Ground-state energy of soft matter in 7 dimensions with the dome-shaped repulsion max(0, 1 − (r/2)²)³

Identical classical particles lie in 7 dimensions at mean density 1, with the pair energy v(r) = max(0, 1 − (r/2)²)³. They may coincide. Bound e₀, the infimum of the energy per particle e over all periodic configurations, with any cell and any number of particles in it.

Bounds are rounded outwards (lower ones down, upper ones up). Unless stated otherwise, gaps come from the printed bounds, and shares of the gap are rounded so that they add up.

Poisson summation gives, for any smooth and rapidly falling radial h,
e = [ĥ(0) − h(0)]/2 + ½ Σ n (v − h)(r) + ½ Σ m ĥ(k),
where n is the mean number of partners at distance r, m ≥ 0 is the Bragg intensity at |k| > 0 (1 for each reciprocal vector of a lattice), and transforms use exp(−2πik·x). The first term is Cohn and Kumar's bound if h ≤ v and ĥ ≥ 0. Numerically v̂(0) = 22.556, and v̂ dips to −0.092 at k = 0.93, so h = v isn't allowed. The E₇* crystal has its first Bragg shell at 1.346, and putting that at the dip would take (1.346/0.93)⁷ = 13 particles per site.

The best trial crystal from a wider scan, and four of its rivals, with each pair on a site costing v(0) = 1. Both v and e use the unrounded r, and e covers all shells, with the tail bounded.
crystal | per site | first three r (n) on other sites | v(r) | e, at most
D₇⁺ | 10 | 1.838 (640), 1.965 (840), 2.691 (4480) | 0.00375, 4.16×10⁻⁵, 0 | 5.717
E₇ | 11 | 1.896 (1386), 2.681 (8316), 3.284 (22792) | 0.00105, 0, 0 | 5.726
E₇ | 10 | 1.87 (1260), 2.645 (7560), 3.239 (20720) | 0.00198, 0, 0 | 5.751
D₇⁺ | 9 | 1.811 (576), 1.936 (756), 2.651 (4032) | 0.00587, 0.000253, 0 | 5.786
D₇⁺ | 11 | 1.863 (704), 1.992 (924), 2.728 (4928) | 0.00230, 5.12×10⁻⁷, 0 | 5.810

A certificate of degree 3. With x = 0.5πr² and y = πk²/0.5, the transform takes x, x², x³ times e⁻ˣ to 3.5 − y, 15.75 − 9y + y², 86.625 − 74.25y + 16.5y² − y³ times 0.5^(−7/2) e⁻ʸ. So
h = (0.9909 + 0.1106x + 0.08121x² − 0.02175x³) e⁻ˣ has
ĥ = 0.5^(−7/2) (0.77296375 + 0.7734475y − 0.277665y² + 0.02175y³) e⁻ʸ.
Interval arithmetic proves h ≤ v and ĥ ≥ 0. It's nearly tight at r = 0 (v = 1.000, h = 0.9909), r = 1.9 (v = 0.0009269, h = 0.0009081) and k = 1.07 (ĥ = 0.00055). With ĥ(0) = 8.7451 it gives e₀ ≥ 3.8.

Higher degrees, verified in the same way, with the best of five widths. Gaps are relative to the correlation energy, 5.561, by which the upper bound undercuts the 11.278 of uncorrelated particles. The shells (uncertified) are the first with a weight over 0.001 in the relaxed optimum, the cheapest n, m ≥ 0 that obey Poisson's formula to that degree. No configuration need have them.
degree | x/πr² | r (n) | k (m) | lower bound | gap | seconds (for that width)
3 | 0.5 | 0 (6.65), 1.905 (1693) | 1.071 (237) | 3.99 | 31% | 0.08
7 | 0.5 | 0 (8.54), 1.897 (1478), 2.82 (1.54×10⁴) | 0.996 (155), 1.48 (1641) | 5.007 | 13% | 0.09
15 | 0.5 | 0 (8.89), 1.896 (1438), 2.74 (1.06×10⁴) | 0.985 (145), 1.424 (1070) | 5.198 | 9.3% | 0.1
27 | 0.8 | 0 (8.92), 1.896 (1436), 2.735 (1.02×10⁴) | 0.984 (145), 1.42 (1033) | 5.209 | 9.1% | 0.3
Degree 41 gave no better verified bound. So 5.209 ≤ e₀ ≤ 5.717.

The gap, from unrounded values, shell by shell in the best trial state:
shell | n or m | share of gap
r = 0 | 9 | 0.1%
r = 1.838 | 640 | 36.3%
r = 1.965 | 840 | 42.4%
k = 0.952 | 64 | 10.0%
k = 1.018 | 84 | 7.7%
k = 1.394 | 448 | 0.9%
Farther shells supply 2.6%.

The last h also proves e₀ ≥ 5.709ρ − 0.5 at every density ρ. If no two particles are closer than r₀, h ≤ v is only needed beyond it, and degree 41 gives e ≥ 5.327 for r₀ = 0.2, e ≥ 5.483 for r₀ = 0.3 and e ≥ 6.144 for r₀ = 0.5. So no configuration that keeps all particles 0.5 apart can reach e₀.